Weighted Anderson clusters for the spin-½ Heisenberg chain of linked three-pointed stars

Each cell n ∈ ℤ has spins aₙ, bₙ, cₙ and dₙ of length ½ (ħ = 1), and

H = Σₙ [aₙ·bₙ + bₙ·cₙ + bₙ·dₙ + dₙ·aₙ₊₁].

Bound the ground-state energy per cell, e, by sharing each coupling among its copies in a finite cluster, equally and then optimally.

Gaps and percentage ranges come from the printed, rounded bounds, and the ranges are rounded outwards (lower ends down, upper ends up).

If the translates of K add up to H, then e is at least K's lowest level. All bounds are verified and rounded outwards. On the consecutive sites a₁, b₁, c₁, d₁, a₂ (written a₁…a₂), equal shares give

K = a₁·b₁ + b₁·c₁ + b₁·d₁ + d₁·a₂.

The sectors of K begin at −1.855 for total spin ½ (5 multiplets), −1.085 for 3/2 (4) and 1 for 5/2 (1). The lowest is a root of 2λ³ + 4λ² − 1. So e ≥ −1.855.

On a₁…b₂, equal shares give

K = (1/2) (a₁·b₁ + a₂·b₂) + b₁·c₁ + b₁·d₁ + d₁·a₂.

The sectors of K begin at −1.672 for total spin 0 (5 multiplets), −1.7663 for 1 (9), −0.866 for 2 (5) and 1 for 3 (1). So e ≥ −1.767.

The lowest multiplet has ⟨a₁·b₁⟩ = −0.26 and ⟨a₂·b₂⟩ = −0.36. To first order, moving part of a positive coupling to a copy with a higher mean raises the level. Optimizing and rounding gives

K = 0.6 a₁·b₁ + 0.4 a₂·b₂ + b₁·c₁ + b₁·d₁ + d₁·a₂.

The sectors of K begin at −1.680 for total spin 0, −1.7621 for 1, −0.899 for 2 and 1 for 3. So e ≥ −1.763.

Matrix-product states of bond dimension χ give e ≤ −1.645 (χ = 2), −1.7280 (χ = 4), −1.7348 (χ = 8) and −1.73489 (χ = 16 to 48). For 13 of the 35 clusters tried, picked by their results, the table has the lower bound with equal shares, that level's total spin, and the bound with optimized shares. A gap is the distance to −1.73489 as a fraction of |e| ≈ 1.73489.

cluster | spins | states | equal shares | total spin | gap | optimized | gap | time
a₁…a₂ | 5 | 32 | −1.855 | ½ | 6.9% | −1.855 | 6.9% | 0.01 s
a₁…b₂ | 6 | 64 | −1.767 | 1 | 1.9% | −1.763 | 1.6% | 0.02 s
d₁…b₃ | 7 | 128 | −1.862 | ½ | 7.3% | −1.757 | 1.3% | 0.04 s
c₁…b₃ | 8 | 256 | −1.862 | degenerate | 7.3% | −1.757 | 1.3% | 0.04 s
a₁…a₃ | 9 | 512 | −1.795 | ½ | 3.5% | −1.749 | 0.81% | 0.06 s
b₁…b₃ | 9 | 512 | −1.832 | ½ | 5.6% | −1.746 | 0.64% | 0.04 s
c₁…c₃ | 9 | 512 | −1.873 | ½ | 8.0% | −1.757 | 1.3% | 0.05 s
d₁…d₃ | 9 | 512 | −1.795 | ½ | 3.5% | −1.749 | 0.81% | 0.06 s
a₁…b₃ | 10 | 1024 | −1.772 | 0 | 2.1% | −1.746 | 0.64% | 0.1 s
d₁…b₄ | 11 | 2048 | −1.811 | ½ | 4.4% | −1.7413 | 0.37% | 0.2 s
a₁…d₃ | 12 | 4096 | −1.785 | 1 | 2.9% | −1.7395 | 0.27% | 0.3 s
b₁…b₄ | 13 | 8192 | −1.800 | ½ | 3.8% | −1.7389 | 0.23% | 0.4 s
a₁…b₄ | 14 | 16384 | −1.764 | 1 | 1.7% | −1.7377 | 0.16% | 1 s

So −1.7377 ≤ e ≤ −1.73489. The lower bound comes from the row a₁…b₄, by a separate certificate that is not printed. Optimized, a₁…b₂ already beats the −1.764 of 14 spins with equal shares. The cluster c₁…c₃, which cuts b₁·c₁, b₁·d₁ on the left and b₃·d₃ on the right, leaves an optimized gap of 0.02211, which is 2.0 times the 0.01111 of b₁…b₃, which cuts a₁·b₁ on the left and b₃·c₃, b₃·d₃ on the right. On d₁…b₄ optimizing gains 0.0697. With the rest kept equal, reweighting aₙ·bₙ alone recovers 71% of the unrounded gain; bₙ·cₙ alone, 5%; bₙ·dₙ alone, 4%; dₙ·aₙ₊₁ alone, 81% (separate gains need not add up).

On a₁…b₄, the rounded shares below, listed from left to right, prove e ≥ −1.7378. This cluster's −1.7377 in the table above uses the shares before rounding. At the optimum, some state of the lowest level gives all copies of a term one mean. The means are uncertified.

term | copies' means at equal shares | new shares | common mean at the optimum | trial state
aₙ·bₙ | −0.37, −0.19, −0.19, −0.48 | 0.07, 0.42, 0.43, 0.08 | −0.261 | −0.254
bₙ·cₙ | −0.55, −0.64, −0.58 | 0.13, 0.48, 0.39 | −0.601 | −0.608
bₙ·dₙ | −0.25, −0.26, −0.33 | 0.21, 0.48, 0.31 | −0.260 | −0.254
dₙ·aₙ₊₁ | −0.64, −0.64, −0.48 | 0.32, 0.49, 0.19 | −0.615 | −0.618

The classical energy is −1, so fluctuations deepen it by 73.4 to 73.8%. Linear spin-wave theory gives −1.6179, above [−1.7377, −1.73489].

With coupling J on dₙ·aₙ₊₁, the cluster a₁…b₂ has these rounded best shares. The upper bounds use χ ≤ 16.

J | equal-share bound | shares of aₙ·bₙ | e ≥ | e ≤
0.25 | −1.474 | 0.9, 0.1 | −1.354 | −1.331
0.5 | −1.533 | 0.75, 0.25 | −1.478 | −1.448
1.5 | −2.079 | 0.45, 0.55 | −2.078 | −2.057
2 | −2.421 | 0.4, 0.6 | −2.414 | −2.398